Quantum free energy of a pure quartic well at T = 1

With ħ and Boltzmann's constant 1, H = p²/2 + V on the whole line, and V = 2x⁴. Bound F = −T ln Z, where Z = tr e^(−H/T).

Bounds are rounded outwards (lower ones down, upper ones up), and the gaps between them come from the printed numbers, unless stated otherwise.

Take a Gaussian state centred at 0 with variances 1/4 in x and 3/2 in p. By Wick, ⟨x⁴⟩ = 3/16, so ⟨H⟩ = 3/4 + 3/8 = 9/8. The variances' product is (n + ½)² = 3/8, and that Bose occupation n gives the entropy S = (n + 1)ln(n + 1) − n ln n ≈ 0.3641. Any state has ⟨H⟩ − TS ≥ F (Gibbs–Bogoliubov), so F ≤ 0.7609.

Oscillator states |n⟩ of frequency 5/2 have ⟨H⟩ = (12/25)n² + (173/100)n + 173/200, whose lowest values are 0.865, 3.075, 6.245, 10.375, 15.465. By Peierls's inequality their Boltzmann factors sum to at most Z, so all those with n ≤ 39 together give F ≤ 0.7567.

From below, V = (8/5)x² − 8/25 + P with P = 2(x² − 2/5)² ≥ 0. Dropping P lowers every level, and leaves a harmonic well with floor −8/25 and ω² = 16/5. The floor plus T ln(2 sinh(ω/2T)), about −0.3200 + 0.7115, gives F ≥ 0.3915.

Golden–Thompson, tr e^(A+B) ≤ tr e^A e^B, puts F above its classical value: Z ≤ √(T/2π) ∫e^(−V/T). The first factor is 0.39894, and interval arithmetic puts the integral at most 1.5244, so F ≥ 0.4973. Keeping ω²x²/2 with the kinetic energy, for ω = 7/3, Mehler's kernel gives Z ≤ √(ω/(2π sinh(ω/T))) ∫exp((κx² − V)/T) with κ = ω²/2 − Tω tanh(ω/2T) ≈ 0.8014. The first factor is 0.26964, and with κ unrounded the integral is at most 1.8917, so F ≥ 0.6731.

Jensen's inequality for paths about their centroid (Feynman–Hibbs) smears V with variance 1/(12T) = 1/12 into 2x⁴ + x² + 1/24. The same formula then bounds Z from below, with an integral of at least 1.1862, so F ≤ 0.7482. Binding paths to their centroid with frequency ω = 5/2 (Feynman–Kleinert) cuts the variance to v = (T/ω²)(u coth u − 1) ≈ 0.0757702, where u = ω/2T, and adds T ln(sinh u/u) − ω²v/2 ≈ 0.011277. The potential is then about 2x⁴ + 0.9092x² + 0.04572. Unrounded, it gives an integral of at least 1.2014, so F ≤ 0.7355.

Another split, picked for its gap in a larger basis, is V = 6x² − 9/2 + P with P = 2(x² − 3/2)². Now keep P, and let Π project on the harmonic well's lowest states. The levels of ΠHΠ bound F from above. Replacing P by the smaller PΠ(ΠPΠ)⁻¹ΠP (Bazley–Fox) bounds it from below, and changes only finitely many harmonic levels, so the rest sum exactly. Gaps are relative to the estimated mean energy above V's minimum, Δ ≈ 1.09.
states | F ≥ | F ≤ | gap/Δ | time
2 | 0.649 | 0.890 | 22% | <0.01 s
4 | 0.7274 | 0.7311 | 0.34% | <0.01 s
6 | 0.7279 | 0.7293 | 0.13% | <0.01 s
8 | 0.728112 | 0.728177 | 0.0060% | <0.01 s
12 | 0.7281243 | 0.7281261 | 0.00017% | <0.01 s
16 | 0.7281246 | 0.7281247 | 9.2×10⁻⁶% | <0.01 s
With 8 states the first levels lie in [0.8416, 0.8417], [3.0157, 3.0161], [5.917, 5.919], [9.241, 9.245], [12.87, 13.06]. With the first split, 12 states would leave an unrounded gap of 0.016% of Δ.

These are the bounds on F over a range of temperatures, with each simple method's parameters chosen anew.
T | harmonic: F ≥ | classical: F ≥ | Mehler: F ≥ | 16 states | Gaussian: F ≤ | Peierls: F ≤ | Hibbs: F ≤ | Kleinert: F ≤
4 | −3.031 | −2.170 | −2.083 | [−2.051, −2.050] | −1.870 | −1.947 | −2.049 | −2.050
2 | −0.418 | −0.046 | 0.079 | [0.120, 0.121] | 0.203 | 0.181 | 0.127 | 0.124
1 | 0.391 | 0.497 | 0.673 | [0.728, 0.729] | 0.761 | 0.757 | 0.749 | 0.736
1/2 | 0.574 | 0.508 | 0.768 | [0.835, 0.836] | 0.855 | 0.854 | 0.917 | 0.849
1/4 | 0.593 | 0.384 | 0.745 | [0.841, 0.842] | 0.859 | 0.859 | 1.279 | 0.858